Ising model on the quartz net, with J₁, J₂, J₃ and h

The infinite quartz net has sites (1,0,0), (0,1,1), (1,1,2), repeated with periods (2,0,0), (0,2,0) and (0,0,3), with metric R² = 2x² + 2xy + 2y² + z². Each site has a spin σ = ±1, and H = Σ J σᵢσⱼ − Σ h σᵢ, counting each pair once, with couplings labelled by symmetry class.

class | R² | example | pairs per site
1 | 3 | (1,0,0) to (0,1,1) | 2
2 | 6 | (1,0,0) to (1,1,2) | 2
3 | 7 | (−1,0,0) to (0,1,1) | 2

Bound the ground-state energy per site, E₀, for (J₁, J₂, J₃, h) = (4, 1, −2, 3), (−8, 5, −1, 1), (−8, 2, 3, 1) and (4, 1, 1, 2).

With spatial averages M = ⟨σ⟩ and C = ⟨σᵢσⱼ⟩, the energy per site is E = 2J₁C₁ + 2J₂C₂ + 2J₃C₃ − hM. An inequality that holds in every state of a small cluster can be averaged over all the cluster's symmetry images. That makes it a linear constraint on these moments in any configuration, periodic or not. Below, a, b, c, … are the values on a cluster's sites, in order, and brackets give the classes of their pairs. Each step adds a constraint that the last optimum violates, and minimizes E again. The steps were picked from a wider search, with the final certificate known.

For (4, 1, −2, 3), E = −3M + 8C₁ + 2C₂ − 4C₃. Term by term, E ≥ −17 at the moments (M, C₁, C₂, C₃) = (1, −1, −1, 1).
On the pair a (1,0,0), b (1,1,2) [in class 2], L₁ = ⟨(1−a)(1−b)⟩ = 1 − 2M + C₂ ≥ 0. It was −2 at the last optimum; now linear programming gives E ≥ −14 at (0, −1, −1, 1).
On the right triangle a (1,0,0), b (0,1,1), c (1,1,2) [ab, bc in class 1; ac in 2], ⟨(a+b+c)²⟩ = 3 + 4C₁ + 2C₂ ≥ 1, as the sum is odd, so L₂ = 1 + 2C₁ + C₂ ≥ 0. It was −2; now E ≥ −13 at (1, −1, 1, 1).
On (1,0,0), (0,1,1) [in class 1], L₃ = ⟨(1−a)(1−b)⟩ = 1 − 2M + C₁ ≥ 0. It was −2; now E ≥ −10 at (0, −1, 1, 1).
On (1,0,0), (0,1,1), (1,−1,2) [ab in 1; ac in 2; bc in 3], (a+b−c)² ≥ 1 gives L₄ = 1 + C₁ − C₂ − C₃ ≥ 0. It was −2; now E ≥ −25/3 at (1/3, −1/3, −1/3, 1).
The certificate is E + 25/3 = (17/6)L₂ + (3/2)L₃ + (5/6)L₄ + (19/6)(1 − C₃), in which no term is negative. From above, a search of periodic cells suggests σ = −1 only where x − y ≡ 0 mod 3 (9-site cell). Per cell 12 of 18, 12 of 18 and 0 of 18 pairs are antiparallel, which matches the optimum, so E₀ = −25/3.
Relative to the ordering energy (a uniformly random configuration’s energy minus this one’s), 25/3, the gap went 104%, 68%, 56%, 20%, 0, and dropping one constraint reopens it to 68% (L₂) or 20% (L₄). Dropping just L₃ costs nothing. For general couplings the multipliers are (4J₁ + 4J₂ − h)/6 on L₂, h/2 on L₃, (4J₁ − 8J₂ − h)/6 on L₄ and (8J₂ + h − 4J₁ − 12J₃)/6 on (1 − C₃). Varying h alone, the proof holds for 0 ≤ h ≤ 8.

For (−8, 5, −1, 1), E = −M − 16C₁ + 10C₂ − 2C₃. With L₁ to L₄, E ≥ −28 at (0, 1, −1, 1).
On the sites of L₂, (a−b+c)² ≥ 1 gives L₅ = 1 − 2C₁ + C₂ ≥ 0. It was −2; now E ≥ −12 at (0, 0, −1, 1).
On the sites of L₄, (a−b+c)² ≥ 1 gives L₆ = 1 − C₁ + C₂ − C₃ ≥ 0. It was −1; now E ≥ −10 at (0, 0, −1, 0).
The certificate is E + 10 = (1/2)L₁ + 7L₅ + 2L₆ + (1/2)(1 + C₂). Take σ = −1 only where z ≡ 0, 1 mod 4 (12-site cell). Per cell 12 of 24, 24 of 24 and 12 of 24 pairs are antiparallel, which matches the optimum, so E₀ = −10.
Relative to the ordering energy, 10, the gap went 180%, 20%, 0, and dropping one constraint reopens it to 5.0% (L₁), 140% (L₅) or 20% (L₆). The simpler choice of σ = +1 everywhere has moments (1, 1, 1, 1), so the certificate's nonzero term is 1 + C₂ = 2, and it lies (1/2)·2 = 1 above the lower bound.

For (−8, 2, 3, 1), E = −M − 16C₁ + 4C₂ + 6C₃. With L₁ to L₆, E ≥ −19 at (1, 1, 1, −1).
On (−1,0,0), (0,1,1) [in class 3], L₇ = ⟨(1−a)(1−b)⟩ = 1 − 2M + C₃ ≥ 0. It was −2; now E ≥ −18 at (0, 1, 1, −1).
On the sites of L₄, (b+c−a)² ≥ 1 gives L₈ = 1 − C₁ − C₂ + C₃ ≥ 0. It was −2; now E ≥ −38/3 at (0, 1/3, −1/3, −1).
The certificate is E + 38/3 = (20/3)L₅ + (1/2)L₇ + (8/3)L₈ + (17/6)(1 + C₃). Take σ = −1 only where 2x − 2y + 3z ≡ 0, 1, 2 mod 6 (18-site cell). Per cell 12 of 36, 24 of 36 and 36 of 36 pairs are antiparallel, which matches the optimum, so E₀ = −38/3.
Relative to the ordering energy, 38/3, the gap went 50%, 42%, 0, and dropping one constraint reopens it to 105% (L₅), 2.6% (L₇) or 42% (L₈). As C₂ = −1/3 + (1/3)L₅ − (2/3)L₈ + (2/3)(1 + C₃), any configuration within ε of E₀ has −1/3 − (1/4)ε ≤ C₂ ≤ −1/3 + (4/17)ε.

For (4, 1, 1, 2), E = −2M + 8C₁ + 2C₂ + 2C₃. With L₁ to L₈, E ≥ −8 at (0, −1, 1, −1).
The certificate is E + 8 = 2L₂ + L₃ + 3(1 + C₁) + 2(1 + C₃). Take σ = −1 only where z ≡ 0 mod 2 (6-site cell). Per cell 12 of 12, 0 of 12 and 12 of 12 pairs are antiparallel, which matches the optimum, so E₀ = −8.
Relative to the ordering energy, 8, dropping one constraint reopens the gap to 50% (L₂). Dropping just L₃ costs nothing. For general couplings the multipliers are 2J₂ on L₂, h/2 on L₃, (4J₁ − 8J₂ − h)/2 on (1 + C₁) and 2J₃ on (1 + C₃). Varying J₂ alone, the proof holds for 0 ≤ J₂ ≤ 7/4.

The searches whose results were kept took 0.7 s.